Raising a lower bound a few operators at a time: 4 electrons in 4 orbitals of aminoborane with its B–N bond stretched to 2.90 Å

Aminoborane (BH₄N, SMILES BN), with its B–N bond stretched from 1.38 to 2.90 Å. Bond lengths in Å: N–H6 1.01. We keep 4 electrons in 4 atom-centred combinations of RHF/cc-pVDZ orbitals, and freeze the other 12. They are 1 = sp(N→H6), 2 = s(H6), 3 = p(N), 4 = p(B).

Let a_p and b_p remove an up and a down electron from orbital p, and E_pq = a_p†a_q + b_p†b_q. Then H = Σ h_pq E_pq + ½ Σ (pq|rs) (E_pq E_rs − δ_qr E_ps) is defined by these rounded integrals, with h_pq = h_qp and (pq|rs) = (qp|rs) = (rs|pq). Any others are set to zero. That can drop small repulsion integrals, apart from their mean field, which we add to h. With that and the rounding, this H is only a model of the active space. Energies are in millihartree.
h11 = −2250, h22 = −1552, h33 = −1945, h44 = −635, h12 = −395, h34 = −8
(11|11) = 878, (11|22) = 507, (11|33) = 646, (11|44) = 176, (22|22) = 772, (22|33) = 395, (22|44) = 144, (33|33) = 635, (33|44) = 173, (44|44) = 479
(12|12) = 17, (13|13) = 58, (23|23) = 7
(11|12) = −14, (11|34) = −4, (22|12) = 24, (33|12) = −18, (33|34) = −3, (44|12) = 3, (44|34) = −7
(13|23) = 2

E₀ is the lowest energy of this finite-basis H for N↑ = 2 up and N↓ = 2 down electrons. Write u_p = a_p†a_p and d_p = b_p†b_p for the occupations. ⟨H⟩ is linear in the moments, the expectation values of normal-ordered products, which make up the reduced density matrices (RDMs). As H is real, we can take the state to be real, so that a product and its adjoint have the same moment. We also average every state over exchanging up and down, so that ⟨d1⟩ = ⟨u1⟩ and so on. Minimizing ⟨H⟩ over all values of the moments that meet a chosen set of necessary conditions is a semidefinite program, and gives a lower bound (the variational 2-RDM method, or bootstrap).

The N-representability conditions that we impose are:
- Sum rules: ⟨(N↑ − 2)X⟩ = ⟨(N↓ − 2)X⟩ = 0, where X is 1, a_p†a_q or b_p†b_q.
- Box bounds: a product of occupations has a moment between 0 and 1, and any other moment is within ±0.5.
- ⟨A†A⟩ ≥ 0 for each single operator A that is a product of one or two creators or annihilators.
- The square O†O has ⟨O†O⟩ ≥ 0 for every real combination O of the operators in a chosen basis, so that their moment matrix ⟨A†B⟩ is positive semidefinite. It has a block for each way of changing N↑ and N↓, up to exchanging them: a†a (with b†b and 1), a†b, aa, ba, a†a†, a†b†, a and a†. Complete blocks give the P (pair), Q (hole pair) and G (particle–hole) conditions.

This H is small enough to diagonalize, so we do that first. To make a trial state, we take the main kets of the exact lowest state, and optimize and round their amplitudes. This trial state, which we don't normalize, gives an upper bound. In its kets, pq creates the singlet pair a_p†b_q† + a_q†b_p†, and pp creates a_p†b_p†.
ψ = 100|11 33⟩ + 95|12 33⟩ + 62|22 33⟩ + 12|11 34⟩ + 9|12 34⟩ + 5|22 34⟩ − 3|11 22⟩
Its energy is U ≈ −5254.576, and its correlation energy, counted from the determinant of its most occupied natural orbitals, is 15.4. The orbitals hold 1.20, 0.80, 1.98 and 0.02 electrons. By the gap we mean U minus the lower bound, and by a gain or loss a rise or fall of the lower bound. We also solve with complete blocks beforehand, and use that bound and E₀ to judge our progress and decide when to stop.

We start from an empty basis, and add 38 operators by a quick search that, after each solve, takes the candidate with the highest estimated gain per operator. That gives this basis:
Block a†a: a1†a3, a2†a3, a2†a4, a3†a1, a4†a1, a4†a2, b2†b3, b3†b2
Block a†b: all but a1†b4, a2†b3, a2†b4 and a4†b4
Block aa: a4a1, a3a2, a4a2
Block ba: b3a3, b4a3, b4a4
Block a†a†: a1†a4†, a2†a4†
Block a†b†: all but a1†b4†, a2†b1†, a3†b4†, a4†b1†, a4†b2† and a4†b4†
The bound is then −5265.30.

At each step we look for single operators or small groups that would rule out the current minimizer, and shortlist them, mainly by cheap estimates that use ψ. We try each candidate by solving again, and keep the one that raises the bound most per operator. Those that we show or work through are picked afterwards: the winner, and a sample that favours large gains and violations. Choices are made before rounding, and ties or very near ties are broken arbitrarily. Gains, losses and computed bounds follow from the rounded gaps, so a very small gain or loss shows as zero. Moments, matrix entries, weights and other diagnostics are each rounded from unrounded values, so they can disagree in the last digits, or show as zero when small. Numbers are computed in floating point unless they are called proved. Proved bounds are rounded outwards, and the windows between them come from the printed numbers, as do percentages. By the minimizer we mean the optimal moments, taken near their analytic centre if they aren't unique.

The dual solution is a certificate: it writes ⟨H⟩ as the bound plus nonnegative terms, such as weighted squares. A term's slack is its value in ψ, so the slacks add up to the gap and show where the bound, or ψ, falls short. In a tight certificate, an operator's square can therefore have a large weight only if the operator nearly annihilates ψ. A certificate's split into squares isn't unique, so squares that we quote in different places can come from different splits.

Step 1. The gap is 10.72. We try 30 candidates, and show 5.
Terms with most slack, taking at most one from each block: the square of a3†a1 + 0.51 a4†a1 − 0.22 a4†a2 − 0.03 b2†b3 + … with weight 104 has 3.4; the square of a4†b2 − 0.86 a4†b1 + … with weight 215 has 3.2.
The off-diagonal moments that lower the minimizer's energy most, relative to ψ, are ⟨a3†a4⟩ = 0.21 (0.10 in ψ; coefficient −32 in ⟨H⟩, counting every term with this moment), ⟨u1a3†a4⟩ = 0.18 (0.06 in ψ; coefficient −16 in ⟨H⟩), ⟨d1a3†a4⟩ = 0.17 (0.06 in ψ; coefficient −16 in ⟨H⟩) and ⟨d3a3†a4⟩ = 0.21 (0.10 in ψ; coefficient −12 in ⟨H⟩).
Gains from some candidates: a3†a2 → 0.13; b1†b3 → 0.28; b1†b4 → 0.00; a4†b4 → 0.00; a3a1 → 0.00.
A larger group can help where its members can't. So when progress is slow, we may also add many of a block's operators at once, and repeatedly drop those that the certificate needs least. Of the groups along the way that are small enough for one step (never over 14) and keep over 15% of the gain that the pruning starts with, we take the one that gains most per operator. Blocks that are hardly violated or lack fewer than four operators are left out. A dash means that the operators added gain too little to be worth pruning, or that pruning left no such group.
block | lowest eigenvalue if complete | missing operators | gain from all | group left by pruning | its gain | per operator
a†a | −0.10 | 25 | 10.34 | 1, u2, u3, b1†b2, b2†b1, d2, d3 | 8.61 | 1.23
a†b | −0.033 | 4 | 0.10 | – | – | –
ba | −0.034 | 13 | 0.41 | – | – | –
a†a† | −0.023 | 4 | 0.00 | – | – | –
a†b† | −0.035 | 6 | 0.00 | – | – | –
We keep the constant, u2, u3, b1†b2, b2†b1, d2 and d3.

If a square averages to −v at the minimizer, forcing it up to zero should raise the bound by about kv²/2, where k is its stiffness. A new operator often gains more than that, since it allows other squares too. One extra solve gives the stiffness of every square: 1/k = gᵀ(∇²Φ)⁻¹g, where g is the gradient of that average with respect to the independent moments, and Φ = −μ Σ log det is the interior-point solver's barrier, summed over the blocks and scalar inequalities, at the central path's point with μ = gap/200.

Step 2. The gap is 2.113. We try 36 candidates, and show 9.
Off the diagonal, the energy is lowered most by ⟨a1†b1†b3a3⟩ = −0.022 (−0.006 in ψ; coefficient 116 in ⟨H⟩), ⟨a2†b2†b3a3⟩ = −0.036 (−0.009 in ψ; coefficient 14 in ⟨H⟩) and ⟨a3†a4⟩ = 0.110 (0.099 in ψ; coefficient −32 in ⟨H⟩).
The minimizer has ⟨a1†b2†b3a3⟩ = 0.034 (0.009 in ψ; coefficient 8 in ⟨H⟩). For A = a3†b1, B = a1†b3, C = a2†b3 and D = a4†b2,
⟨A†A⟩ = ⟨u1⟩ − ⟨u1d3⟩ = 0.0116
⟨A†B⟩ = −⟨a1†b1†b3a3⟩ = 0.0223, ⟨B†B⟩ = ⟨u3⟩ − ⟨u1d3⟩ = 0.398
⟨A†C⟩ = −⟨a1†b2†b3a3⟩ = −0.0344, ⟨B†C⟩ = −⟨d3a1†a2⟩ = −0.4778, ⟨C†C⟩ = ⟨u3⟩ − ⟨u2d3⟩ = 0.585
⟨A†D⟩ = −⟨a1†b4†b3a2⟩ = −0.0638, ⟨B†D⟩ = −⟨a1†b2†b3a4⟩ = −0.004, ⟨C†D⟩ = −⟨a2†b2†b4a3⟩ = 0.005, ⟨D†D⟩ = ⟨u2⟩ − ⟨u2d4⟩ = 0.40
So O = A + 0.5B + 0.43C + 0.16D has ⟨O†O⟩ = −0.0036, against 0.0026 in ψ.
Adding a2†b3 would give the enlarged matrix the lowest eigenvalue −0.0038, whose eigenvector's square has stiffness 49, which suggests a gain of less than 0.001. It gains 0.245.
Other candidates:
add | lowest eigenvector of the enlarged matrix | eigenvalue −v | eigenvector's square in ψ | k | kv²/2 | gain
a3†a2 | 0.7 a3†a2 + 0.5 a4†a2 − 0.4 a4†a1 − 0.3 a3†a1 + … | −0.021 | 0.0050 | 0.24 | <0.001 | 0.094
a3†a4 | 0.7 d2 + 0.5 a3†a4 + 0.4 b1†b2 − 0.2 b2†b1 + … | −0.0015 | 0.00044 | 52000 | 0.059 | 0.144
a4†a3 | 0.7 d2 + 0.4 b1†b2 + 0.05 a4†a3 − 0.4 + … | −0.00039 | 0.00058 | 410000 | 0.031 | 0.274
b1†b3 | 0.8 a3†a1 − 0.3 b1†b3 − 0.3 b2†b3 − 0.2 a2†a4 + … | −0.0021 | 0.0026 | 37 | <0.001 | 0.118
b4†b1 | a3†a1 + 0.1 a4†a1 − 0.06 b2†b3 − 0.015 b4†b1 + … | −0.00012 | 0.0021 | 5200 | <0.001 | 0.000
a2a1, a4a3 | 0.7 a2a1 + 0.7 a4a3 | −0.00035 | 0.00014 | 30000 | 0.002 | 0.003
a2†b1† | 0.8 a2†b1† − 0.5 a1†b2† + 0.2 a4†b3† + 0.2 a2†b2† + … | −0.0012 | 0.00055 | 0.63 | <0.001 | 0.023
a4†b2† | 0.5 a2†b3† + 0.5 a3†b2† − 0.5 a1†b3† + 0.1 a4†b2† + … | −0.00066 | 0.00051 | 210 | <0.001 | 0.000
We keep a4†a3, which moves an electron from p(N) to p(B). The new certificate has a4†a3 in the square of d2 + 0.63 b1†b2 + 0.021 a4†a3 − 0.44 + …, with weight 1028, and its cross terms with a4†a3 supply −19 of the coefficient −32 of ⟨a3†a4⟩ in ⟨H⟩.

Step 3. The gap is 1.839. We try 35 candidates, and show 11.
Terms with most slack: the square of a3†b2 + 0.11 a4†b1 + 0.09 a3†b1 + 0.07 a1†b3 + … with weight 344 has 0.58; the square of d2 + 0.63 b1†b2 − 0.38 b2†b1 − 0.44 + … with weight 1028 has 0.37; the square of a3†b3† + 0.97 a1†b1† + 0.39 a1†b2† − 0.12 a2†b2† + … with weight 83 has 0.18.
(a) The minimizer has ⟨a1†b2†b3a3⟩ = 0.031 (0.009 in ψ; coefficient 8 in ⟨H⟩). For A = a3†b1, B = a1†b3, C = a2†b3 and D = a4†b2,
⟨A†A⟩ = ⟨u1⟩ − ⟨u1d3⟩ = 0.0110
⟨A†B⟩ = −⟨a1†b1†b3a3⟩ = 0.0202, ⟨B†B⟩ = ⟨u3⟩ − ⟨u1d3⟩ = 0.396
⟨A†C⟩ = −⟨a1†b2†b3a3⟩ = −0.0313, ⟨B†C⟩ = −⟨d3a1†a2⟩ = −0.4773, ⟨C†C⟩ = ⟨u3⟩ − ⟨u2d3⟩ = 0.585
⟨A†D⟩ = −⟨a1†b4†b3a2⟩ = −0.0619, ⟨B†D⟩ = −⟨a1†b2†b3a4⟩ = −0.002, ⟨C†D⟩ = −⟨a2†b2†b4a3⟩ = 0.003, ⟨D†D⟩ = ⟨u2⟩ − ⟨u2d4⟩ = 0.40
So O = A + 0.5B + 0.43C + 0.15D has ⟨O†O⟩ = −0.0033, against 0.0024 in ψ.
Adding a2†b3 would give eigenvalue −0.0034 and stiffness 210, so we expect 0.001. It gains 0.338.
(b) The minimizer has ⟨a3†b4†b3a4⟩ = 0 (0.010 in ψ; coefficient 0 in ⟨H⟩), ⟨d3a3†a4⟩ = 0.114 (0.099 in ψ; coefficient −12 in ⟨H⟩), ⟨u3d3⟩ = 0.97 and ⟨u3d4⟩ = 0.013. For O = b4a3 + b3a4 − 0.2 b3a3,
⟨O†O⟩ = 2⟨u3d4⟩ + 0.04⟨u3d3⟩ + 2⟨a3†b4†b3a4⟩ − 0.8⟨d3a3†a4⟩ = 0.026 + 0.039 + 0.000 − 0.091 = −0.026, against 0.0007 in ψ.
Adding b3a4 would give eigenvalue −0.013 and stiffness 0.078, so we expect less than 0.001. It gains 0.000. The new minimizer satisfies this square mainly by moving ⟨a3†b4†b3a4⟩ from 0 to 0.013.
Gains from other candidates: u1 → 0.229; a3†a2 → 0.027; u4 → 0.229; b3†b4 → 0.001; a1†b4 → 0.118; a3a1 → 0.000; a2†b1† and a4†b4† → 0.055; a4†b1† → 0.000; a4†b2† → 0.000.
We keep a2†b3, which moves an electron from p(N) to s(H6) and flips its spin. The operator a2†b3 + 1.2 a1†b3 puts an electron into the bonding combination of s(H6) and sp(N→H6), φ2 + 1.2φ1 (where φ_p is orbital p), which already holds 0.99 up electrons. So its square averages to only 0.019 in ψ, against 0.59 for a2†b3 alone. The new certificate has a2†b3 in the square of a3†b2 + 0.28 a1†b3 + 0.18 a2†b3 + 0.09 a4†b2 + …, with weight 346, and its cross terms with a2†b3 supply −34 of the coefficient −72 of ⟨d3a1†a2⟩ in ⟨H⟩.

Step 4. The gap is 1.501. We try 33 candidates, and show 7.
(a) The minimizer has ⟨a1†a3†a4a2⟩ = 0 (0.04 in ψ; coefficient 0 in ⟨H⟩), ⟨u1⟩ = 0.597, ⟨u2⟩ = 0.403, ⟨u1u4⟩ = 0.014, ⟨u2u3⟩ = 0.398, ⟨u2u4⟩ = 0.005, ⟨a1†a2⟩ = 0.481, ⟨u4a1†a2⟩ = 0.007 and ⟨u2a3†a4⟩ = 0.030. For O = a3†a2 + 0.7 a4†a2 − 0.6 a4†a1,
⟨O†O⟩ = [⟨u2⟩ − ⟨u2u3⟩] + 0.49[⟨u2⟩ − ⟨u2u4⟩] + 0.36[⟨u1⟩ − ⟨u1u4⟩] − 1.4⟨u2a3†a4⟩ + 1.2⟨a1†a3†a4a2⟩ − 0.84[⟨a1†a2⟩ − ⟨u4a1†a2⟩] = 0.005 + 0.195 + 0.210 − 0.042 + 0.000 − 0.398 = −0.030, against 0.011 in ψ.
Adding a3†a2 would give eigenvalue −0.020 and stiffness 0.17, so we expect less than 0.001. It gains 0.018. The new minimizer satisfies this square mainly by moving ⟨a1†a3†a4a2⟩ from 0 to 0.044.
(b) The minimizer has ⟨a1†b2†b4a3⟩ = −0.007 (0.001 in ψ; coefficient 0 in ⟨H⟩) and ⟨u1d4⟩ = 0.016 (0.007 in ψ). For A = a1†b4, B = a3†b2 and C = a1†b3,
⟨A†A⟩ = ⟨u4⟩ − ⟨u1d4⟩ = 0.002
⟨A†B⟩ = −⟨a1†b2†b4a3⟩ = 0.007, ⟨B†B⟩ = ⟨u2⟩ − ⟨u2d3⟩ = 0.005
⟨A†C⟩ = ⟨a3†a4⟩ − ⟨d1a3†a4⟩ = 0.038, ⟨B†C⟩ = −⟨a1†b2†b3a3⟩ = −0.03, ⟨C†C⟩ = ⟨u3⟩ − ⟨u1d3⟩ = 0.40
So O = A − 0.8B − 0.1C has ⟨O†O⟩ = −0.014, against 0.0023 in ψ.
Adding a1†b4 would give eigenvalue −0.010 and stiffness 16, so we expect 0.001. It gains 0.252.
Gains from other candidates: a3†a4 → 0.202; b2†b4 → 0.044; b3†b4 → 0.004; a2†b1† → 0.045; a3†b4† → 0.045.
We keep a1†b4, which moves an electron from p(B) to sp(N→H6) and flips its spin. To see why a1†b4 and a1†b3 go together, note that a1†b4|12 34⟩ = a1†b3|12 33⟩. These kets have amplitudes 9 and 95 in ψ, so they cancel in a1†b4 − 0.095 a1†b3. Its square averages to 0.000054 in ψ, against 0.0033 for a1†b4 alone. The new certificate has a1†b4 in the square of a1†b4 − 0.07 a1†b3 − 0.03 a3†b2 + …, with weight 194, and its cross terms with a1†b4 supply −26 of the coefficient −32 of ⟨a3†a4⟩ in ⟨H⟩.

Step 5. The gap is 1.249. We try 33 candidates, and show 9.
Slack in each block or other part of the certificate, leaving out any that rounds to zero: box bounds 0.02, single operators 0.05, a†a 0.36, a†b 0.57, a†b† 0.25.
Terms with most slack: the square of d2 + 0.63 b1†b2 − 0.38 b2†b1 − 0.47 + … with weight 1104 has 0.32; the square of a3†b2 + 0.35 a1†b3 + 0.25 a2†b3 + 0.19 a3†b1 + … with weight 237 has 0.31; the square of a3†b3† + 0.83 a1†b2† + 0.59 a2†b2† + 0.46 a1†b1† + … with weight 123 has 0.16.
The minimizer has ⟨a1†a3†a4a2⟩ = 0 (0.04 in ψ; coefficient 0 in ⟨H⟩), ⟨u1⟩ = 0.598, ⟨u2⟩ = 0.402, ⟨u1u4⟩ = 0.013, ⟨u2u3⟩ = 0.397, ⟨u2u4⟩ = 0.005, ⟨a1†a2⟩ = 0.482, ⟨u4a1†a2⟩ = 0.007 and ⟨u2a3†a4⟩ = 0.031. For O = a3†a2 + 0.7 a4†a2 − 0.6 a4†a1,
⟨O†O⟩ = [⟨u2⟩ − ⟨u2u3⟩] + 0.49[⟨u2⟩ − ⟨u2u4⟩] + 0.36[⟨u1⟩ − ⟨u1u4⟩] − 1.4⟨u2a3†a4⟩ + 1.2⟨a1†a3†a4a2⟩ − 0.84[⟨a1†a2⟩ − ⟨u4a1†a2⟩] = 0.005 + 0.195 + 0.211 − 0.043 + 0.000 − 0.399 = −0.031, against 0.011 in ψ.
Adding a3†a2 would give eigenvalue −0.020 and stiffness 0.14, so we expect less than 0.001. It gains 0.016.
Other candidates:
add | eigenvector | −v | in ψ | k | kv²/2 | gain
u1 | 0.6 d2 − 0.5 u1 − 0.4 u2 + 0.4 b1†b2 + … | −0.00023 | 0.00012 | 640000 | 0.017 | 0.068
a3†a4 | 0.6 d2 + 0.5 a3†a4 + 0.4 b1†b2 − 0.2 + … | −0.0022 | 0.00040 | 31000 | 0.075 | 0.125
b2†b4 | 0.6 b2†b4 + 0.6 a3†a1 − 0.5 a2†a4 − 0.1 b2†b3 + … | −0.0013 | 0.0018 | 0.14 | <0.001 | 0.016
b3†b4 | 0.8 b3†b4 + 0.5 b2†b1 − 0.4 d2 + 0.1 b1†b2 + … | −0.020 | 0.0056 | 0.094 | <0.001 | 0.000
a2a1, a4a3 | 0.7 a2a1 + 0.7 a4a3 | −0.00023 | 0.00014 | 19000 | 0.001 | 0.001
b3a4 | 0.7 b4a3 + 0.7 b3a4 − 0.2 b3a3 + … | −0.011 | 0.0007 | 0.053 | <0.001 | 0.000
a1†a3† | 0.7 a1†a3† + 0.5 a1†a4† + 0.4 a2†a4† | −0.018 | 0.0036 | 0.13 | <0.001 | 0.000
a4†b2† | 0.6 a1†b3† + 0.6 a3†b1† − 0.3 a2†b3† − 0.08 a4†b2† + … | −0.00084 | 0.00039 | 300 | <0.001 | 0.000
We keep a3†a4, which moves an electron from p(B) to p(N). Since a3†a4 takes an electron from the nearly empty p(B), it nearly annihilates ψ, and its square averages to only 0.010 there. The new certificate has a3†a4 in the square of d2 + 0.64 b1†b2 + 0.03 u3 + 0.017 a3†a4 − 0.48 + …, with weight 1065, and its cross terms with a3†a4 supply −16 of the coefficient −32 of ⟨a3†a4⟩ in ⟨H⟩.

Step 6. The gap is 1.124. We try 29 candidates, and show 11.
(a) The minimizer has ⟨a1†b2†b3a3⟩ = 0.025 (0.009 in ψ; coefficient 8 in ⟨H⟩) and ⟨a1†b4†b3a2⟩ = 0.063 (0.052 in ψ; coefficient 0 in ⟨H⟩). For A = a3†b2, B = a2†b4, C = a3†b1 and D = a1†b3,
⟨A†A⟩ = ⟨u2⟩ − ⟨u2d3⟩ = 0.0055
⟨A†B⟩ = −⟨a2†b2†b4a3⟩ = 0.00255, ⟨B†B⟩ = ⟨u4⟩ − ⟨u2d4⟩ = 0.0117
⟨A†C⟩ = ⟨a1†a2⟩ − ⟨d3a1†a2⟩ = 0.0057, ⟨B†C⟩ = −⟨a1†b2†b3a4⟩ = −0.0019, ⟨C†C⟩ = ⟨u1⟩ − ⟨u1d3⟩ = 0.0126
⟨A†D⟩ = −⟨a1†b2†b3a3⟩ = −0.0250, ⟨B†D⟩ = −⟨a1†b4†b3a2⟩ = −0.0632, ⟨C†D⟩ = −⟨a1†b1†b3a3⟩ = 0.0167, ⟨D†D⟩ = ⟨u3⟩ − ⟨u1d3⟩ = 0.398
So O = A + 0.7B − 0.6C + 0.2D has ⟨O†O⟩ = −0.0017, against 0.0026 in ψ.
Adding a2†b4 would give eigenvalue −0.0016 and stiffness 1.9, so we expect less than 0.001. It gains 0.076.
(b) The minimizer has ⟨a1†a3†a4a2⟩ = 0 (0.04 in ψ; coefficient 0 in ⟨H⟩), ⟨u1⟩ = 0.60, ⟨u2⟩ = 0.402, ⟨u4⟩ = 0.017, ⟨u1u2⟩ = 0, ⟨u3u4⟩ = 0, ⟨a1†a2⟩ = 0.482 and ⟨u2a3†a4⟩ = 0.046. For O = b3†b4 − 0.9 d2 + 0.7 b2†b1,
⟨O†O⟩ = [⟨u4⟩ − ⟨u3u4⟩] + 0.81⟨u2⟩ + 0.49[⟨u1⟩ − ⟨u1u2⟩] − 1.8⟨u2a3†a4⟩ + 1.4⟨a1†a3†a4a2⟩ − 1.26⟨a1†a2⟩ = 0.017 + 0.326 + 0.294 − 0.083 + 0.000 − 0.607 = −0.053, against 0.016 in ψ.
Adding b3†b4 would give eigenvalue −0.035 and stiffness 0.076, so we expect less than 0.001. It gains 0.000. The new minimizer satisfies this square mainly by moving ⟨a1†a3†a4a2⟩ from 0 to 0.046.
Gains from other candidates: u1 → 0.061; a1†a4 → 0.001; a2†a1 → 0.001; a3†a2 → 0.009; b4†b3 → 0.000; a3a1 → 0.000; a4†b1† → 0.000; a4†b2† → 0.000; a4†b4† → 0.007.
We keep a2†b4, which moves an electron from p(B) to s(H6) and flips its spin. Since a2†b4 takes an electron from the nearly empty p(B), it nearly annihilates ψ, and its square averages to only 0.0069 there. The new certificate has a2†b4 in the square of a1†b4 − 0.42 a2†b4 + 0.12 a2†b3 + 0.05 a3†b1 + …, with weight 123, and its cross terms with a2†b4 supply −12 of the coefficient −32 of ⟨a3†a4⟩ in ⟨H⟩.

Step 7. The gap is 1.048. We try 27 candidates, and show 8.
add | eigenvector | −v | in ψ | k | kv²/2 | gain
u1 | 0.6 d2 − 0.5 u1 + 0.4 b1†b2 − 0.4 u2 + … | −0.00030 | 0.00010 | 790000 | 0.036 | 0.056
a1†a4 | 0.7 a1†a4 − 0.5 a1†a3 − 0.4 a2†a3 + 0.1 a2†a4 + … | −0.030 | 0.0034 | 0.11 | <0.001 | 0.000
a2†a1 | 0.7 a3†a4 − 0.5 u2 + 0.5 a2†a1 − 0.1 b2†b1 + … | −0.031 | 0.0022 | 0.094 | <0.001 | 0.001
u4 | 0.4 d2 + 0.4 u4 + 0.4 u3 − 0.6 + … | −0.00018 | 0.000058 | 2000000 | 0.032 | 0.056
b3†b4 | 0.7 b3†b4 + 0.5 b2†b1 − 0.3 d2 + 0.2 a3†a4 + … | −0.035 | 0.0052 | 0.071 | <0.001 | 0.000
b2a2 | b4a4 + 0.04 b2a2 + … | −0.00015 | 0.00015 | 94000 | 0.001 | 0.002
a3†b4†, a4†b4† | 0.7 a3†b4† + 0.7 a4†b3† + 0.2 a4†b4† + 0.1 a3†b3† + … | −0.011 | 0.0010 | 0.047 | <0.001 | 0.032
a4†b4† | 0.6 a3†b3† + 0.4 a1†b2† + 0.4 a4†b3† + 0.05 a4†b4† + … | −0.00054 | 0.00064 | 45000 | 0.007 | 0.023
We keep u1, which counts the up electrons in sp(N→H6).

Step 8. The gap is 0.992. We try 25 candidates, and show 6.
add | eigenvector | −v | in ψ | k | kv²/2 | gain
a1†a2 | 0.7 a1†a2 + 0.3 u3 − 0.3 u1 − 0.3 b1†b2 + … | −0.0034 | 0.0016 | 3.5 | <0.001 | 0.040
a2†a1 | 0.7 a3†a4 + 0.5 a2†a1 − 0.3 u2 + 0.3 u1 + … | −0.032 | 0.0017 | 0.073 | <0.001 | 0.131
d1 | 0.5 d1 + 0.4 u1 − 0.4 b1†b2 − 0.6 + … | −0.00062 | 0.00013 | 500000 | 0.10 | 0.372
b3†b4 | 0.7 b3†b4 + 0.5 b2†b1 − 0.4 d2 + 0.3 a3†a4 + … | −0.031 | 0.0050 | 0.065 | <0.001 | 0.003
a2a1, a4a3 | 0.8 a2a1 + 0.7 a4a3 | −0.00031 | 0.00016 | 1600 | <0.001 | 0.000
a3a1 | 0.7 a4a2 − 0.5 a3a2 + 0.4 a3a1 − 0.1 a4a1 | −0.026 | 0.0035 | 0.10 | <0.001 | 0.000
We keep d1, which counts the down electrons in sp(N→H6). The operator d1 − 1.2 b1†b2 takes an electron from the antibonding combination of sp(N→H6) and s(H6), φ1 − 1.2φ2, which holds only 0.008 down electrons. So its square averages to only 0.020 in ψ, against 0.60 for d1 alone. The new certificate has d1 in the square of d1 − 0.45 b1†b2 + 0.33 d2 − 1.15 + …, with weight 1153, and its cross terms with d1 supply −1028 of the coefficient −1580 of ⟨a1†a2⟩ in ⟨H⟩.

Step 9. The gap is 0.620. We try 28 candidates, and show 6.
Slack by part: a†a 0.28, a†b 0.17, a†b† 0.17.
add | eigenvector | −v | in ψ | k | kv²/2 | gain
a1†a2 | 0.6 a1†a2 + 0.4 a3†a4 − 0.3 u1 + 0.3 u3 + … | −0.0042 | 0.0014 | 2.6 | <0.001 | 0.067
a1†a4 | 0.7 a1†a4 − 0.5 a1†a3 − 0.4 a2†a3 + 0.1 a2†a4 + … | −0.026 | 0.0035 | 0.066 | <0.001 | 0.000
a2†a1 | 0.7 a3†a4 + 0.5 a2†a1 − 0.3 u2 + 0.3 u1 + … | −0.033 | 0.0018 | 0.045 | <0.001 | 0.044
b3†b4 | 0.7 b3†b4 + 0.5 b2†b1 − 0.3 d2 + 0.2 a3†a4 + … | −0.033 | 0.0044 | 0.039 | <0.001 | 0.005
a3a1 | 0.7 a4a2 − 0.5 a3a2 + 0.4 a3a1 − 0.1 a4a1 | −0.026 | 0.0035 | 0.065 | <0.001 | 0.000
b3a4 | 0.7 b4a3 + 0.7 b3a4 − 0.2 b3a3 | −0.011 | 0.0005 | 0.026 | <0.001 | 0.000
We keep a1†a2, which moves an electron from s(H6) to sp(N→H6). The operator a1†a2 − 0.8 u1 takes an electron from the antibonding combination of s(H6) and sp(N→H6), φ2 − 0.8φ1, which holds only 0.008 up electrons. So its square averages to only 0.013 in ψ, against 0.40 for a1†a2 alone. The new certificate has a1†a2 in the square of d1 + 0.45 b2†b1 + 0.37 u1 − 0.31 a1†a2 + 0.15 u3 − 0.91 + …, with weight 749, and its cross terms with a1†a2 supply −70 of the coefficient −80 of ⟨u3a1†a2⟩ in ⟨H⟩.

In tables, O combines the new operators, and perhaps some already in the basis, so that its square has a negative average at the minimizer.

Steps 10 to 12, showing only what we keep:
step | gap | add | O | ⟨O†O⟩ | in ψ | gain
10 | 0.553 | a2†a1 | a3†a4 + 0.9 a2†a1 − 0.67 u2 − 0.6 b1†b2 − 0.53 b2†b1 + 0.46 u1 | −0.0021 | 0.00071 | 0.026
11 | 0.527 | b4†b2 | b3†b2 − 0.19 a1†a3 − 0.12 a2†a3 + 0.1 b4†b2 | −0.00022 | 0.00038 | 0.037
12 | 0.490 | b3†b1 | b3†b1 + 0.7 b3†b2 − 0.3 a1†a3 − 0.25 a2†a3 + 0.2 b4†b2 | −0.00065 | 0.00039 | 0.039

With 18 operators added, the bound is −5255.027 and the gap is 0.451. We stop here to keep the program small.

To judge what completing one block would gain, we can add up kv²/2 over the negative eigenvectors that it would have at the last minimizer:
block | lowest eigenvalue | Σ kv²/2 | gain
a†a | −0.029 | <0.001 | 0.076
a†b | −0.028 | <0.001 | 0.034
aa | −0.00032 | 0.001 | 0.000
ba | −0.028 | 0.065 | 0.210
a†a† | −0.00032 | 0.001 | 0.000
a†b† | −0.015 | <0.001 | 0.014
Completing every block, which gives all of P, Q and G, would leave a gap of 0.162. Adding the T1 and T2 conditions as well, ⟨O†O + OO†⟩ ≥ 0 for every cubic O, would leave 0.063.

To see which of the first 11 choices still matter, we take each out of the final basis in turn:
operators | gain when added | loss if removed now
1, u2, u3, b1†b2, b2†b1, d2, d3 | 8.61 | 8.76
a4†a3 | 0.274 | 0.104
a2†b3 | 0.338 | 0.002
a1†b4 | 0.252 | 0.025
a3†a4 | 0.125 | 0.116
a2†b4 | 0.076 | 0.018
u1 | 0.056 | 0.173
d1 | 0.372 | 0.171
a1†a2 | 0.067 | 0.080
a2†a1 | 0.026 | 0.044
b4†b2 | 0.037 | 0.073

A cheaper search takes the candidate with the highest score per operator at each step, without trying the others. Let −v be the lowest eigenvalue that the candidate's block would have at the minimizer, and s the average in ψ of that eigenvector's square. From the same start, each score picks up to 13 operators, and stops sooner if it finds no candidate that fits. These are its picks, and the gap after each:
By the violation v: b3a4 → 10.72; a3†a2 → 10.59; u1, a3†a4, u4 and d1 → 9.27; b1†b2 and d4 → 4.66; a3†b4† → 4.65; a1†b4 → 4.64; b1a1 and b2a2 → 4.22; d2 → 3.25.
By the relative violation v/(v + s): a1†a3† → 10.72; b3a4 → 10.72; a3†b4† → 10.72; a2†b1† → 10.72; a1†b4 → 10.68; b2a1 → 10.68; b1a2 → 10.51; a4†b4 → 10.51; b1a1 → 10.32; b2a2 → 10.29; a4†b4† → 10.27; b4†b1 → 10.12; a2†b3 → 10.07.
By their product v²/(v + s): b3a4 → 10.72; a1†a3† → 10.72; a3†b4† → 10.72; a1†b4 → 10.68; b1a1 and b2a2 → 10.49; u1, a3†a4, u4 and d1 → 8.92; a1†a2 and d4 → 4.30; a4†b4 → 4.27.
The search above, which also added many operators at once and pruned them, left 0.992 after 13 operators.

The sum-of-squares certificate for the conditions that we chose, rounded to rational numbers and verified in exact arithmetic, proves E₀ ≥ −5255.027. These are some of its main squares:
weight | operator | slack
650 | u1 − 0.73 a1†a2 + 0.63 d1 − 0.98 + … | 0.080
401 | a1†b1 + 0.51 a2†b1 − 0.47 a1†b2 + 0.16 a2†b2 + … | 0.050
372 | b3†b2 − 0.2 a1†a3 + 0.15 b3†b1 − 0.14 a2†a3 + … | 0.104
235 | u2 + 0.96 d1 + 0.89 d2 − 1.64 + … | 0.114
227 | a3†b3† + 0.47 a1†b2† + 0.37 a1†b1† + 0.27 a2†b2† + … | 0.047
22 | b1†b2 + 0.79 d2 − 0.45 d1 − 0.38 b2†b1 + … | 0.002
The operator u1 − 1.2 a1†a2 takes an electron from the antibonding combination of sp(N→H6) and s(H6), φ1 − 1.2φ2, which holds only 0.008 up electrons. So its square averages to only 0.020 in ψ, against 0.60 for u1 alone.

With the trial state, we have proved −5255.027 ≤ E₀ ≤ −5254.576, a window of 0.451, or 2.9% of ψ's correlation energy. Our earlier diagonalization gave E₀ ≈ −5254.639, so the lower bound is off by 0.388 and the upper by 0.063.